The curvature of the energy in N for atoms coupled to cavities on a square pyramid

The bonds ⟨ij⟩ are 1–2, 1–4, 1–5, 2–3, 2–5, 3–4, 3–5, 4–5. N bosonic excitations hop by −Σ t(bᵢ†bⱼ + bⱼ†bᵢ). On sites 1, 2, 3 and 4 a two-level atom holds at most one, at energy δ, and elsewhere a cavity holds any number, at energy 0. With E(N) the lowest eigenvalue, is G = E(N + 1) + E(N − 1) − 2E(N) positive?
  (a) N = 3; t = 1 on 1–2, 1–4, 2–3, 3–4 and 3 elsewhere; δ = −3
  (b) N = 3; t = 2; δ = −3

Bounds are rounded outwards (lower ones down, upper ones up). Percentages come from the rounded numbers as printed.

(a) Take N = 2. Use the symmetric wavefunction ψ of the N positions, labelled by the sites' occupations. A hop from a site with n bosons then carries a factor n. No off-diagonal element is positive, so by Perron–Frobenius some ground state is nonnegative and has every symmetry. Up to the site permutations (1 2 3 4) and (1 3), the amplitudes (with their weights) are ψ₁ on 11000 (8), ψ₂ on 10100 (4), ψ₃ on 10001 (8), ψ₄ on 00002 (1). The weight w counts the configurations that share an amplitude, times N!/Π nᵢ!. H is symmetric for the squared norm Σ wψ², and ⟨H⟩ = Σ wψ(Hψ)/Σ wψ². On the amplitudes, H acts as
  (Hψ)₁ = −6ψ₁ − 2ψ₂ − 6ψ₃
  (Hψ)₂ = −4ψ₁ − 6ψ₂ − 6ψ₃
  (Hψ)₃ = −6ψ₁ − 3ψ₂ − 5ψ₃ − 3ψ₄
  (Hψ)₄ = −24ψ₃
For any positive ψ, the lowest level is a weighted average of the entry-by-entry ratios Hψ/ψ, as the overlap of ψ with that nonnegative ground state shows. So the least ratio is a lower bound (Barta), while ⟨H⟩ is an upper bound. ψ = (17, 20, 23, 34) gives Hψ = (−280, −326, −379, −552), with ratios of about −16.47, −16.3, −16.48, −16.24. The least gives E(2) ≥ −379/23 ≥ −16.4783, and ⟨H⟩ = (−38080 − 26080 − 69736 − 18768)/(2312 + 1600 + 4232 + 1156) ≤ −16.4154.

Take N = 3. The amplitudes (with their weights) are ψ₁ on 11100 (24), ψ₂ on 11001 (24), ψ₃ on 10101 (12), ψ₄ on 10002 (12), ψ₅ on 00003 (1). Now
  (Hψ)₁ = −11ψ₁ − 6ψ₂ − 3ψ₃
  (Hψ)₂ = −6ψ₁ − 6ψ₂ − 2ψ₃ − 6ψ₄
  (Hψ)₃ = −6ψ₁ − 4ψ₂ − 6ψ₃ − 6ψ₄
  (Hψ)₄ = −12ψ₂ − 6ψ₃ − 5ψ₄ − 3ψ₅
  (Hψ)₅ = −36ψ₄
ψ = (12, 14, 16, 21, 34) gives Hψ = (−264, −314, −350, −471, −756), with ratios of about −22, −22.43, −21.875, −22.43, −22.24. The least gives E(3) ≥ −157/7 ≥ −22.4286, and ⟨H⟩ = (−76032 − 105504 − 67200 − 118692 − 25704)/(3456 + 4704 + 3072 + 5292 + 1156) ≤ −22.2359.

Take N = 4. The amplitudes (with their weights) are ψ₁ on 11110 (24), ψ₂ on 11101 (96), ψ₃ on 11002 (48), ψ₄ on 10102 (24), ψ₅ on 10003 (16), ψ₆ on 00004 (1). Now
  (Hψ)₁ = −12ψ₁ − 12ψ₂
  (Hψ)₂ = −3ψ₁ − 11ψ₂ − 6ψ₃ − 3ψ₄
  (Hψ)₃ = −12ψ₂ − 6ψ₃ − 2ψ₄ − 6ψ₅
  (Hψ)₄ = −12ψ₂ − 4ψ₃ − 6ψ₄ − 6ψ₅
  (Hψ)₅ = −18ψ₃ − 9ψ₄ − 5ψ₅ − 3ψ₆
  (Hψ)₆ = −48ψ₅
ψ = (6, 7, 10, 11, 17, 31) gives Hψ = (−156, −188, −268, −292, −457, −816), with ratios of about −26, −26.86, −26.8, −26.55, −26.88, −26.32. The least gives E(4) ≥ −457/17 ≥ −26.8824, and ⟨H⟩ = (−22464 − 126336 − 128640 − 77088 − 124304 − 25296)/(864 + 4704 + 4800 + 2904 + 4624 + 961) ≤ −26.7342.

Hence G ≥ −26.8824 − 16.4783 − 2·(−22.2359) = 1.1111 and G ≤ −26.7342 − 16.4154 − 2·(−22.4286) = 1.7076, a range of 45% of the uncertified numerical value 1.327. So G > 0, and at any chemical potential μ strictly between −5.7576 and −4.6465, E − μN is lower at N = 3 than at 2 or 4.

(b) Take N = 2. Up to the site permutations (1 2 3 4) and (1 3), the amplitudes (with their weights) are ψ₁ on 11000 (8), ψ₂ on 10100 (4), ψ₃ on 10001 (8), ψ₄ on 00002 (1). Now
  (Hψ)₁ = −6ψ₁ − 4ψ₂ − 4ψ₃
  (Hψ)₂ = −8ψ₁ − 6ψ₂ − 4ψ₃
  (Hψ)₃ = −4ψ₁ − 2ψ₂ − 7ψ₃ − 2ψ₄
  (Hψ)₄ = −16ψ₃
ψ = (20, 26, 21, 22) gives Hψ = (−308, −400, −323, −336), with ratios of about −15.4, −15.38, −15.38, −15.27. The least gives E(2) ≥ −77/5 = −15.4, and ⟨H⟩ = (−49280 − 41600 − 54264 − 7392)/(3200 + 2704 + 3528 + 484) ≤ −15.3828.

Take N = 3. The amplitudes (with their weights) are ψ₁ on 11100 (24), ψ₂ on 11001 (24), ψ₃ on 10101 (12), ψ₄ on 10002 (12), ψ₅ on 00003 (1). Now
  (Hψ)₁ = −13ψ₁ − 4ψ₂ − 2ψ₃
  (Hψ)₂ = −4ψ₁ − 6ψ₂ − 4ψ₃ − 4ψ₄
  (Hψ)₃ = −4ψ₁ − 8ψ₂ − 6ψ₃ − 4ψ₄
  (Hψ)₄ = −8ψ₂ − 4ψ₃ − 7ψ₄ − 2ψ₅
  (Hψ)₅ = −24ψ₄
ψ = (21, 22, 27, 28, 34) gives Hψ = (−415, −436, −534, −548, −672), with ratios of about −19.76, −19.82, −19.78, −19.57, −19.76. The least gives E(3) ≥ −218/11 ≥ −19.8182, and ⟨H⟩ = (−209160 − 230208 − 173016 − 184128 − 22848)/(10584 + 11616 + 8748 + 9408 + 1156) ≤ −19.7379.

Take N = 4. The amplitudes (with their weights) are ψ₁ on 11110 (24), ψ₂ on 11101 (96), ψ₃ on 11002 (48), ψ₄ on 10102 (24), ψ₅ on 10003 (16), ψ₆ on 00004 (1). Now
  (Hψ)₁ = −12ψ₁ − 8ψ₂
  (Hψ)₂ = −2ψ₁ − 13ψ₂ − 4ψ₃ − 2ψ₄
  (Hψ)₃ = −8ψ₂ − 6ψ₃ − 4ψ₄ − 4ψ₅
  (Hψ)₄ = −8ψ₂ − 8ψ₃ − 6ψ₄ − 4ψ₅
  (Hψ)₅ = −12ψ₃ − 6ψ₄ − 7ψ₅ − 2ψ₆
  (Hψ)₆ = −32ψ₅
ψ = (9, 12, 16, 19, 24, 34) gives Hψ = (−204, −276, −364, −434, −542, −768), with ratios of about −22.67, −23, −22.75, −22.84, −22.58, −22.59. The least gives E(4) ≥ −23, and ⟨H⟩ = (−44064 − 317952 − 279552 − 197904 − 208128 − 26112)/(1944 + 13824 + 12288 + 8664 + 9216 + 1156) ≤ −22.8003.

Hence G ≥ −23 − 15.4 − 2·(−19.7379) = 1.0758 and G ≤ −22.8003 − 15.3828 − 2·(−19.8182) = 1.4533, a range of 29% of the numerical value 1.292. So G > 0, and at any chemical potential μ strictly between −4.3379 and −3.2621, E − μN is lower at N = 3 than at 2 or 4.